Casimir bounds for a Heisenberg magnet on an infinite decorated chain of three sites per cell

Site i has spin sᵢ and spin vector Sᵢ (ħ = 1). H is the sum of h over all shifts of the site numbers by multiples of 3. Enclose the ground-state energy per cell, e₀, for
  h = 3S₁·S₃ + S₁·S₄ + 3S₂·S₃ + S₂·S₄ + S₃·S₄ + 2S₃·S₆, with spin 5/2 on site 1; 1/2 on sites 2 and 3

Bounds are rounded outwards (lower ones down, upper ones up). Percentages come from the rounded numbers as printed.

Giving each term its own lowest eigenvalue, e₀ ≥ −85/4. Larger blocks can do better, and the addition of angular momenta solves some of them. Translates of a term count as the same term.

If the spins of two groups of sites add up to p ≥ q, the scalar product of their spin vectors is at least −q(p + 1). Allowing stars (a site with some of its neighbours), write h as the sum of the left sides in
  (1/2)S₄·(S₁ + S₂ + S₆ + S₇) ≥ −(1/2)·(5/2)·7 = −35/4
  (1/2)S₂·(S₃ + S₄) ≥ −(1/2)·(1/2)·4 = −1
  (3/2)S₃·(S₁ + S₂) ≥ −(3/2)·(1/2)·4 = −3
  S₆·(S₃ + S₄ + S₅ + S₇ + S₉) ≥ −(1/2)·(15/2) = −15/4
The shared terms add up: (1/2)·2 = 1 for S₁·S₄; 1/2 + 1/2 = 1 for S₂·S₄; 1/2 + 3/2 + 1 = 3 for S₁·S₃, S₂·S₃; 1·2 = 2 for S₃·S₆. So e₀ ≥ −33/2 = −16.5.

Over all pairs of a group with total spin S, Σ Sᵢ·Sⱼ = [S(S+1) − Σ sᵢ(sᵢ+1)]/2. Allowing fully connected groups, write h as the sum of the left sides in
  S₂·(S₃ + S₄) ≥ −(1/2)·4 = −2
  S₃·(S₁ + S₂) ≥ −2
  S₆·(S₃ + S₄ + S₅ + S₉) ≥ −(1/2)·5 = −5/2
  S₁·S₃ + S₁·S₄ + S₃·S₄ ≥ (3/4 − 2·(35/4) − 3/4)/2 = −35/4
Here 1 + 1 + 1 = 3 for S₂·S₃, S₁·S₃; 1·2 = 2 for S₃·S₆. So e₀ ≥ −61/4 = −15.25. Allowing bipartite blocks (two groups with every bond between them) gains nothing.

For an upper bound, take the state, repeated every six sites, with
  S₁ + S₂ (spin 3) and S₃ coupled to spin 5/2 up, with scalar product −2 and ⟨S₁ᶻ⟩ = 50/21, ⟨S₂ᶻ⟩ = 10/21, ⟨S₃ᶻ⟩ = −5/14
  S₄ + S₅ (spin 3) and S₆ coupled to spin 5/2 down, with scalar product −2 and ⟨S₄ᶻ⟩ = −50/21, ⟨S₅ᶻ⟩ = −10/21, ⟨S₆ᶻ⟩ = 5/14
In a group of sites at its largest spin p, Sᵢ acts as sᵢ/p times the group's spin, and an inner bond gives sᵢsⱼ. The moments follow from a rule: if spins p and q are coupled to total spin S with Sᶻ = S, the first has the mean z component [S(S+1) + p(p+1) − q(q+1)]/(2S + 2). A bond between separate factors of the state gives ⟨Sᵢᶻ⟩⟨Sⱼᶻ⟩. Two cells give e₀ ≤ [3·(−5/3) + (50/21)·(−50/21) + 3·(−1/3) + (10/21)·(−50/21) + (−5/14)·(−50/21) + 2·(−5/14)·(5/14) + 3·(−5/3) + (−50/21)·(50/21) + 3·(−1/3) + (−10/21)·(50/21) + (5/14)·(50/21) + 2·(5/14)·(−5/14)]/2 = −3589/294 ≤ −12.2074.

Hence −15.25 ≤ e₀ ≤ −12.2074, a gap of 25% of the trial energy's depth below the spectrum's mean (at 0). A ring of 9 sites, which the trial state does not fit, gives −10.809 (uncertified).